Beyond T2 with three-electron density matrices: alane (AlH₃) with Al–H1 at 3.2 Å, (6e, 7o)

The model geometry is planar D3h, with these bond lengths in Å: each Al–H 1.59. From there Al–H1 is set to 3.2 Å, the pieces moving rigidly. H is the Coulomb Hamiltonian of 6 electrons in the 7 natural orbitals of a ¹A₁ CASSCF/cc-pVDZ solution, with 5 inner orbitals (3 a₁, 1 b₁, 1 b₂) kept full. This finite model is defined by its integrals in double precision, and its lower bounds say nothing about the continuum.

Orbitals (C2v labels; main atomic weights):
1 (a₁): σ(Al–H2, Al–H3); H2/H3 1s 49%, Al 3s 45%
2 (b₂): σ(Al–H2, Al–H3); H2/H3 1s 62%, Al 3p 37%
3 (a₁): σ(Al–H1); H1 1s 55%, Al 3p 31%
4 (a₁): σ*(Al–H1); H1 1s 45%, Al 3p 31%
5 (a₁): σ*(Al–H2, Al–H3); H2/H3 1s 41%, Al 3p 28%
6 (b₂): σ*(Al–H2, Al–H3); Al 3p 56%, H2/H3 1s 36%
7 (b₁): Al 3pπ

The determinant Φ with occupations |2220000⟩ lies at −243.4700 hartree. E is H's lowest singlet eigenvalue, in millihartree (mEh) from there, and −E will be called the correlation energy. How much of the gap that the two-electron conditions leave do the four three-electron conditions close, and which of them matter?

Energy bounds are rounded outwards (lower ones down, upper ones up). The gaps and percentages that follow come from the printed numbers.

⟨H⟩ is linear in the one- and two-electron density matrices (the moments), so its minimum under conditions that every state obeys is a lower bound, here certified in interval arithmetic. The minimizing moments are called the optimum. With annihilators a, occupations n = a†a and their total N, ⟨B†B⟩ ≥ 0 for any linear combination B of monomials aa (D), a†a† (Q) or a†a (G). For aaa (T1) or a†aa (T2), the three-electron terms cancel in ⟨B†B + BB†⟩ ≥ 0. The moments are spin-invariant, and obey the sum rules ⟨X(N − 6)⟩ = ⟨XS_z⟩ = 0 for X = 1 or a†a.

Full CI (152 ¹A₁ functions) gives a state Ψ with the leading weights |2220000⟩ 0.787, |2202000⟩ 0.184, |1120110⟩ 0.0057, |2020200⟩ 0.0035, |2021100⟩ 0.0021, |0220002⟩ 0.0020. Ψ proves E ≤ −103.3959 and is numerically exact, so a lower bound's gap to that is its own slack. With two-electron moments alone:
conditions | E ≥ | gap | gap over −E | seconds
DQG | −109.40 | 6.0041 | 5.8% | 0.1
DQG+T1 | −105.49 | 2.0941 | 2.0% | 0.2
DQG+T1+T2 | −103.4915 | 0.0956 | 0.092% | 1.1

T1 and T2 each ask only that a sum of two squares be positive. With three-electron moments as further unknowns, each square can be held positive alone: ⟨B†B⟩ ≥ 0 for B of type aaa (D3) and a†a†a† (Q3), which add up to T1, and a†aa (E3) and a†a†a (F3), which add up to T2. The sum rules, now also with X = a†a†aa, tie the 20 electron triples to the 15 pairs. The unknowns grow from 245 to 2,255, and the new conditions are matrices of these sizes, by spatial symmetry.
operators | a₁ | a₂ | b₁ | b₂
D3, Q3, spin 1/2 | 40 | 16 | 20 | 36
D3, Q3, spin 3/2 | 8 | 8 | 7 | 12
E3, F3, spin 1/2 | 124 | 48 | 61 | 110
E3, F3, spin 3/2 | 48 | 24 | 27 | 48

Each line below adds some of them to DQG+T1+T2. An eigenvalue is the least value of a condition's mean square over B with coefficients of norm 1, and the last column has those below −10⁻⁵ of the conditions left out, at the optimum found. That optimum is uncertified. Its three-electron moments do not enter ⟨H⟩ and need not be unique, so one violated inequality can sometimes be mended at no cost, even where the whole condition cannot.
added | E ≥ | gap over −E | share of the DQG+T1+T2 gap closed | seconds | eigenvalues
D3 and Q3 | −103.4902 | 0.091% | 1.4% | 13 | E3 −0.0028, F3 −0.0028
E3 | −103.4264 | 0.029% | 68% | 14 | Q3 −0.00017, F3 −0.00033
F3 | −103.4469 | 0.049% | 47% | 15 | D3 −0.00080, E3 −0.0010
E3 and F3 | −103.3995 | 0.0035% | 96% | 17 | –
all four | −103.3991 | 0.0031% | 97% | 18 | –

With D3 and Q3, the optimum violates E3, for example on orbitals 1, 2 [σ(Al–H2, Al–H3)], 3 [σ(Al–H1)], 4 [σ*(Al–H1)] and 5, 6 [σ*(Al–H2, Al–H3)]. Take B₁ = a†₄↑a₃↑a₂↑, B₂ = a†₃↓a₄↓a₂↑ and B₃ = a†₁↑a₆↑a₅↑.
rounded mean of | Ψ | optimum
B₁†B₁ = n₂↑n₃↑(1−n₄↑) = n₂↑n₃↑ − n₂↑n₃↑n₄↑ | 0.7957 | 0.7956
B₂†B₂ = n₂↑(1−n₃↓)n₄↓ | 0.1868 | 0.1869
B₃†B₃ = (1−n₁↑)n₅↑n₆↑ | 0.0001 | 0.0001
B₁†B₂ = n₂↑a†₃↑a†₃↓a₄↓a₄↑ | −0.3844 | −0.3844
B₁†B₃ = a†₂↑a†₃↑a₄↑a†₁↑a₆↑a₅↑ = −a†₁↑a†₂↑a†₃↑a₆↑a₅↑a₄↑ | 0.0000 | −0.0019
B₂†B₃ = a†₂↑a†₄↓a₃↓a†₁↑a₆↑a₅↑ = −a†₁↑a†₂↑a†₄↓a₆↑a₅↑a₃↓ | 0.0000 | −0.0009
For B = B₁ + 2B₂ + 3B₃, the last column gives ⟨B†B⟩ = 0.7956 + 4×0.1869 + 9×0.0001 − 4×0.3844 − 6×0.0019 − 12×0.0009 = −0.0157, against 0.0062 in Ψ. T2 lets this pass, because the optimum's ⟨BB†⟩ is about 8.8, which makes up for it. Imposing this 3×3 block alone gains next to nothing.

With F3, the optimum violates E3, for example on orbitals 2 [σ(Al–H2, Al–H3)], 3 [σ(Al–H1)], 4 [σ*(Al–H1)], 5, 6 [σ*(Al–H2, Al–H3)] and 7 [Al 3pπ]. Take B₁ = a†₇↓a₅↑a₃↓, B₂ = a†₇↓a₄↑a₃↓ and B₃ = a†₂↑a₇↑a₆↑.
rounded mean of | Ψ | optimum
B₁†B₁ = n₃↓n₅↑(1−n₇↓) = n₃↓n₅↑ − n₃↓n₅↑n₇↓ | 0.00998 | 0.01004
B₂†B₂ = n₃↓n₄↑(1−n₇↓) | 0.00293 | 0.00290
B₃†B₃ = (1−n₂↑)n₆↑n₇↑ | 0.00003 | 0.00006
B₁†B₂ = n₃↓(1−n₇↓)a†₅↑a₄↑ | 0.00477 | 0.00478
B₁†B₃ = a†₃↓a†₅↑a₇↓a†₂↑a₇↑a₆↑ = −a†₂↑a†₃↓a†₅↑a₇↓a₇↑a₆↑ | −0.00011 | −0.00015
B₂†B₃ = a†₃↓a†₄↑a₇↓a†₂↑a₇↑a₆↑ = −a†₂↑a†₃↓a†₄↑a₇↓a₇↑a₆↑ | −0.00006 | 0.00037
For B = B₁ − 2B₂ + 3B₃, the last column gives ⟨B†B⟩ = 0.01004 + 4×0.00290 + 9×0.00006 − 4×0.00478 − 6×0.00015 − 12×0.00037 = −0.00228, against 0.00295 in Ψ. T2 lets this pass, because the optimum's ⟨BB†⟩ is about 8.8, which makes up for it. Imposing this 3×3 block alone gains next to nothing.

The optima can be compared with Ψ. In this selection, n with no arrow counts both spins, and S is an orbital's spin.
rounded mean of | Ψ | all four | DQG+T1+T2 | DQG
n₁ | 1.976 | 1.976 | 1.976 | 1.971
n₂ | 1.971 | 1.971 | 1.970 | 1.967
n₃ | 1.618 | 1.618 | 1.618 | 1.606
n₄ | 0.384 | 0.384 | 0.384 | 0.386
n₅ | 0.026 | 0.026 | 0.026 | 0.030
n₆ | 0.017 | 0.017 | 0.017 | 0.021
n₇ | 0.008 | 0.008 | 0.008 | 0.021
a†₄↑a†₄↓a₃↓a₃↑ | −0.388 | −0.388 | −0.388 | −0.387
a†₅↑a†₅↓a₂↓a₂↑ | −0.065 | −0.065 | −0.065 | −0.068
a†₇↑a†₇↓a₁↓a₁↑ | −0.050 | −0.050 | −0.050 | −0.078
S₁·S₂ | −0.007 | −0.007 | −0.007 | −0.002
S₅·S₆ | −0.006 | −0.006 | −0.006 | −0.002

So −103.3991 ≤ E ≤ −103.3959. The three-electron conditions divide the gap by about 0.0956/0.0032 = 30, for 16 times the run time.